Density-matrix conditions for a C₁₀H₁₀ non-Kekulé diradical with one square in the extended Hubbard model

The molecule is C₁₀H₁₀, with the SMILES [CH2]C=CC1=CC(C([CH2])=C)=C1. Its 10 carbons, numbered in that order, have one π orbital each, and the 10 bonds are 1–2–…–8, 4–10, 6–10 and 7–9. The Hamiltonian is H = −t Σ hᵢⱼ + U Σ nᵢ↑nᵢ↓ + V Σ (nᵢ − 1)(nⱼ − 1), where hᵢⱼ = Σσ (c†ᵢσ cⱼσ + h.c.) hops along a bond. Here t = 1, U = 8 and V = 1.5 on the bonds, so energies are in units of t.

We bound E₀, the lowest energy of this finite lattice model with 10 π electrons and any spin, by minimizing ⟨H⟩ under conditions that every two-electron density matrix obeys. The dual solutions are verified in interval arithmetic.

Bounds are rounded outwards (lower ones down, upper ones up, after a tiny safety margin that can shift even round values). Gaps, gains and their percentages come from the printed numbers.

The Hückel levels are ±2.333, ±1.671, ±1.265, ±0.405 and 0 (twice), so 10 free electrons leave an open shell, with two in the two orbitals at 0. The best determinant found, which breaks spin symmetry with |n↑ − n↓| up to 0.95, gives E₀ ≤ −2.934 and a Lanczos vector of spin 0 over 63,504 determinants gives E₀ ≤ −3.692, a correlation energy of 0.758.

Averaged over spin rotations and the four permutations of the atoms that preserve H, the one- and two-electron density matrices have 1331 distinct entries, which fix ⟨H⟩ and are tied by ⟨Σnᵢ⟩ = 10 and ⟨c†c(Σnᵢ − 10)⟩ = 0. Condition D asks for ⟨A†A⟩ ≥ 0 for every combination A of products cc, which gives blocks of 55 singlet and 45 triplet pairs. Alone, it lets all 45 electron pairs take the ground state of two electrons with the one-body terms divided by 9, after the products of charges are expanded. That energy is at least −1.2608 for a singlet and −1.2603 for a triplet, so E₀ ≥ 15 + 45×(−1.2608) = −41.7360. This puts 5.45 electrons in one orbital.

Q does the same for c†c†, and G for c†c less a constant, with 100 charge and 100 spin operators. T1 and T2 ask for ⟨A†A + AA†⟩ ≥ 0 with A made of ccc or of c†cc, in which three-electron terms cancel; T2 has 1000 spin-½ and 450 spin-3/2 operators. Symmetry splits the blocks further.

conditions | largest block | seconds | E₀ ≥ | gap/correlation energy
DQ | 38 | 1.6 | −15.001 | 1492%
DG | 66 | 5.2 | −4.195 | 66%
DQG | 66 | 5.9 | −4.140 | 59%
DQG + T1 | 184 | 23 | −3.930 | 31%
DQG + T2 terms within a bond | 66 | 6.5 | −4.114 | 56%
DQG + T2 terms on any two atoms | 182 | 12 | −3.892 | 26%
DQG + T1 + T2 | 560 | 280 | −3.776 | 11%

The optima found violate the missing conditions by these lowest eigenvalues, for A with a unit vector of coefficients over distinct products of spin orbitals.

optimum | Q (singlet, triplet) | G (charge, spin) | T1 (spin ½, 3/2) | T2 (spin ½, 3/2)
D | −3.9, −3.9 | −19, −22 | −4.0, −4.0 | −22, −22
DQ | imposed | −1.5, −1.3 | −0.50, −0.35 | −1.5, −1.3
DG | −0.062, −0.0083 | imposed | −0.097, −0.055 | −0.12, −0.094
DQG | imposed | imposed | −0.080, −0.045 | −0.11, −0.089
DQG + T1 | imposed | imposed | imposed | −0.050, −0.040

A most violated T2 operator at the DQG optimum has 0.1%, 81.2% and 18.7% of its weight on one, two and three atoms. Of the 0.364 that T1 and T2 gain together, T1 alone brings 58% and T2 within bonds 7%. Taking one block out of DQG lowers its unrounded bound by 10.860 for G's charge block, 0.442 for G's spin block, 0.054 for D's singlets and 0.054 for Q's singlets, and by under 0.001 for D's triplets or Q's triplets. Some of the uncertified optimal moments compare with the symmetry-averaged trial state's as follows.

moment | DQ | DQG | all five | trial state
⟨n₁↑n₁↓⟩ | 0.000 | 0.030 | 0.032 | 0.032
⟨n₂↑n₂↓⟩ | 0.000 | 0.050 | 0.053 | 0.052
⟨n₃↑n₃↓⟩ | 0.000 | 0.047 | 0.048 | 0.046
⟨n₄↑n₄↓⟩ | 0.000 | 0.059 | 0.062 | 0.060
⟨n₅↑n₅↓⟩ | 0.000 | 0.041 | 0.043 | 0.041
⟨h₁₂⟩ | 0.000 | 0.858 | 0.877 | 0.897
⟨h₂₃⟩ | 0.000 | 0.726 | 0.655 | 0.613
⟨h₃₄⟩ | 0.000 | 0.768 | 0.731 | 0.708
⟨h₄₅⟩ | 0.000 | 0.612 | 0.592 | 0.568
⟨h₅₆⟩ | 0.000 | 0.668 | 0.665 | 0.655
⟨S₁·S₂⟩ | 0.000 | −0.544 | −0.529 | −0.551
⟨S₂·S₃⟩ | 0.000 | −0.392 | −0.322 | −0.296
⟨S₃·S₄⟩ | 0.000 | −0.434 | −0.378 | −0.374
⟨S₄·S₅⟩ | 0.000 | −0.313 | −0.315 | −0.317
natural occupation 4 | 1.000 | 1.260 | 1.240 | 1.237
natural occupation 5 | 1.000 | 1.000 | 1.000 | 1.000
natural occupation 6 | 1.000 | 1.000 | 1.000 | 1.000
natural occupation 7 | 1.000 | 0.740 | 0.759 | 0.763

As the electron number N varies, the first three rungs give these lower bounds.

N | best determinant | trial spin | E₀ ≤ | DQ | DG | DQG | last gap/correlation energy
8 | −4.943 | 0 | −6.201 | −13.268 | −7.627 | −7.570 | 109%
9 | −4.026 | 1/2 | −5.138 | −14.153 | −6.691 | −6.581 | 130%
10 | −2.934 | 0 | −3.692 | −15.001 | −4.195 | −4.140 | 59%
11 | 3.974 | 1/2 | 2.862 | −6.153 | 0.329 | 1.419 | 130%
12 | 11.057 | 0 | 9.799 | 2.732 | 6.064 | 8.430 | 109%